Sums of squares for the gap of a 5-state chain with a matrix-product ground state

On an infinite chain with the states |0⟩, |1⟩, |2⟩, |3⟩, |4⟩, Ω has amplitudes ⋯A(s₁)A(s₂)⋯, where
A(0) = [[0,1,0], [0,0,1], [0,0,0]]
A(1) = [[0,1,0], [0,0,0], [1,0,0]]
A(2) = [[0,0,0], [0,0,1], [1,0,0]]
A(3) = [[0,0,1], [1,0,0], [0,1,0]]
A(4) = [[1,0,0], [0,−1,0], [0,0,−1]]
In H = Σhᵢ, each h = P₁ + 3P₂ + 2P₃ acts on 2 adjacent sites. The P's project on the spans of these orthogonal vectors (squared norms in brackets):
P₁: φ₁ = |00⟩ − |12⟩ (2); φ₂ = |01⟩ − |22⟩ (2); φ₃ = |11⟩ − |20⟩ (2); φ₄ = |11⟩ + |20⟩ + |34⟩ + |43⟩ (4); φ₅ = |00⟩ − |02⟩ − |10⟩ + |12⟩ + |21⟩ (5); φ₆ = |00⟩ + |01⟩ − 2|02⟩ + 2|10⟩ + |12⟩ − 2|21⟩ + |22⟩ + |34⟩ − |43⟩ (18); φ₇ = |00⟩ + |01⟩ + 2|02⟩ − 4|10⟩ + 2|11⟩ + |12⟩ + 2|20⟩ − 4|21⟩ + |22⟩ − 2|34⟩ − 2|43⟩ (56); φ₈ = 11|00⟩ − 25|01⟩ + 14|02⟩ + 4|10⟩ + 11|12⟩ − 4|21⟩ − 25|22⟩ + 20|34⟩ − 20|43⟩ (2520)
P₂: φ₉ = |03⟩ − |31⟩ (2); φ₁₀ = |13⟩ − |32⟩ (2); φ₁₁ = |23⟩ − |30⟩ (2); φ₁₂ = |03⟩ + |13⟩ + |23⟩ + |30⟩ + |31⟩ + |32⟩ − 4|44⟩ (22)
P₃: φ₁₃ = |14⟩ + |41⟩ (2); φ₁₄ = |04⟩ − |24⟩ + |40⟩ − |42⟩ (4); φ₁₅ = |04⟩ − |14⟩ + |24⟩ − |40⟩ + |41⟩ − |42⟩ (6); φ₁₆ = 3|04⟩ − |24⟩ + 4|33⟩ − |40⟩ + 3|42⟩ (36)
Bound the bulk gap Δ.

All bounds are rounded outwards (lower ones down, upper ones up). The percentage width comes from the printed bounds.

The entries of A(s₁)A(s₂) give the 2-site states that occur in Ω:
(1,1): |03⟩ + |13⟩ + |31⟩ + |32⟩ + |44⟩
(1,2): −|04⟩ − |14⟩ + |33⟩ + |40⟩ + |41⟩
(1,3): |00⟩ + |02⟩ + |10⟩ + |12⟩ − |34⟩ + |43⟩
(2,1): |01⟩ + |02⟩ + |21⟩ + |22⟩ + |34⟩ − |43⟩
(2,2): |03⟩ + |23⟩ + |30⟩ + |31⟩ + |44⟩
(2,3): −|04⟩ − |24⟩ + |33⟩ − |40⟩ − |42⟩
(3,1): |14⟩ + |24⟩ + |33⟩ − |41⟩ − |42⟩
(3,2): |10⟩ + |11⟩ + |20⟩ + |21⟩ − |34⟩ − |43⟩
(3,3): |13⟩ + |23⟩ + |30⟩ + |32⟩ + |44⟩
They span 9 of 25 dimensions. Products of length 2 span all 3×3 matrices and 3 sites have exactly 9 zero-energy states. So on any longer stretch those differ only by their end indices, and Ω is the infinite chain's only one.

The transfer map E(X) = ΣA(s)XA(s)ᵀ is [[1,2,1], [1,1,2], [2,1,1]] on X₁₁,X₂₂,X₃₃ and [[−1,1,1], [1,1,1], [1,1,−1]] on X₁₂,X₂₃,X₃₁ (likewise transposed). From (x + 2)²(x + 1)²(x − 2)²(x − 4)(x² + x + 1) = 0 its top eigenvalue is λ = 4, with left eigenvector L = diag(1, 1, 1) and right R = diag(1, 1, 1). The next in modulus is 2, so the correlation length is 1.44.

Upper bound. Superpose, with phases zˣ = e^(ikx), the states in which site x has B in place of A, where B(0) = 3e₁₁, B(1) = 4e₁₁ − 2e₃₃, B(2) = −2e₃₃, B(3) = 3e₃₁, B(4) = −2e₁₃ − 2e₂₁ in matrix units eᵢⱼ. A term of H feels only the copies with B under it, and each φ contributes:
φ | N = ⟨φ|BA + zAB⟩ | weight × tr(N†LNR)/‖φ‖²
φ₁ | 3e₁₂ + 2e₃₁ | 13/2
φ₂ | 3e₁₂ + 2e₃₁ | 13/2
φ₃ | 4e₁₂ + (−2+z)e₃₁ | 21/2 − 2 cos k
φ₄ | 2e₁₂ + (−2−2z)e₂₃ + (1+2z)e₃₁ | 17/4 + 3 cos k
φ₅ | −e₁₂ + (−4+z)e₃₁ | 18/5 − (8/5) cos k
φ₆ | 16e₁₂ + (2+2z)e₂₃ + (3−z)e₃₁ | 137/9 + (1/9) cos k
φ₇ | 2e₁₂ + (4+4z)e₂₃ + (−6−4z)e₃₁ | 11/7 + (10/7) cos k
φ₈ | 14e₁₂ + (40+40z)e₂₃ + (96+16z)e₃₁ | 3217/630 + (112/45) cos k
φ₉ | (3+2z)e₁₃ − ze₂₁ − 3e₃₂ | 69/2 + 18 cos k
φ₁₀ | (4+2z)e₁₃ − 2e₃₂ | 36 + 24 cos k
φ₁₁ | −5e₃₂ | 75/2
φ₁₂ | (−1+4z)e₁₃ + (8+5z)e₂₁ + 2e₃₂ | 15 + (108/11) cos k
φ₁₃ | (2+2z)e₁₁ − 2e₂₂ + 2e₃₃ | 16 + 8 cos k
φ₁₄ | (5+z)e₁₁ − 2e₂₂ − 2e₃₃ | 17 + 5 cos k
φ₁₅ | (−1+z)e₁₁ | 2/3 − (2/3) cos k
φ₁₆ | (3+3z)e₁₁ + 2e₂₂ + (10+8z)e₃₃ | 31/3 + (89/9) cos k
The sum 881/4 + (53686/693) cos k, over λ²tr(LR) = 48, is the energy per site: 2.975 at k = π. Copies 0,1,2,3 sites apart overlap by 25/6, −5/4, 25/32, −43/128, and the Fourier sum of all overlaps is the squared norm per site, 29/3. So Δ ≤ 0.308. The single mode Σₓe^(ikx)(Oₓ − ⟨O⟩)Ω with O = |1⟩⟨4| and k = π gives 1.29. Optimizing B on 1, 2, 3 sites (36, 180, 900 parameters, 4 s) gives Δ ≤ 0.275, 0.218, 0.201 at k = π.

Lower bounds. Let εₘ be the least nonzero level of m consecutive terms with open ends. Terms more than 1 apart commute, so their products are ≥ 0, and ‖h‖ ≤ 3. Squaring the block and adding its translates, as Knabe did, then gives Δ ≥ (mεₘ − 3)/(m − 1), which no length below makes positive. More flexibly, a semidefinite program makes Σᵢⱼhᵢhⱼ/(m − |i − j|) − γΣhᵢ/m + Y⊗1 − 1⊗Y ≥ 0 on the block, where Y acts on the excited states of m − 1 terms, within each class of strings that they connect. Over all translates Y cancels and only distant products are missing, so H² ≥ γH and Δ ≥ γ.
m | largest matrix | εₘ ≥ | unknowns in Y | γ | seconds
2 | 47 | 0.1424 | 56 | fails (≈ −1.0) | 0.04
3 | 219 | 0.1238 | 2322 | 0.0123 | 5

What mattered at m = 3. Each version of that inequality is limited by a worst block state (uncertified), whose products at distance 0, 1, … add up to about the best γ, in units of its energy. With Y = 0 it has 22.4, 55.2, 22.4% of its energy on successive terms, whereas Y forces equal shares.
version | % of its energy in the leading parts of h | products by distance | γ
Y = 0 | P₁: 54, P₃: 36, P₂: 10 | 1.562, −2.115, 0.154 | none
no products beyond distance 1 | P₁: 43, P₂: 33, P₃: 24 | 1.907, −2.349 | none
full | P₁: 55, P₃: 24, P₂: 21 | 1.6633, −1.7815, 0.1305 | 0.0123
The best trial state puts 48, 33, 19% of its energy in P₁, P₂, P₃.

So 0.0123 ≤ Δ ≤ 0.201, a width of 94% of the upper bound. A ring of 6 sites has gap 0.150 (uncertified).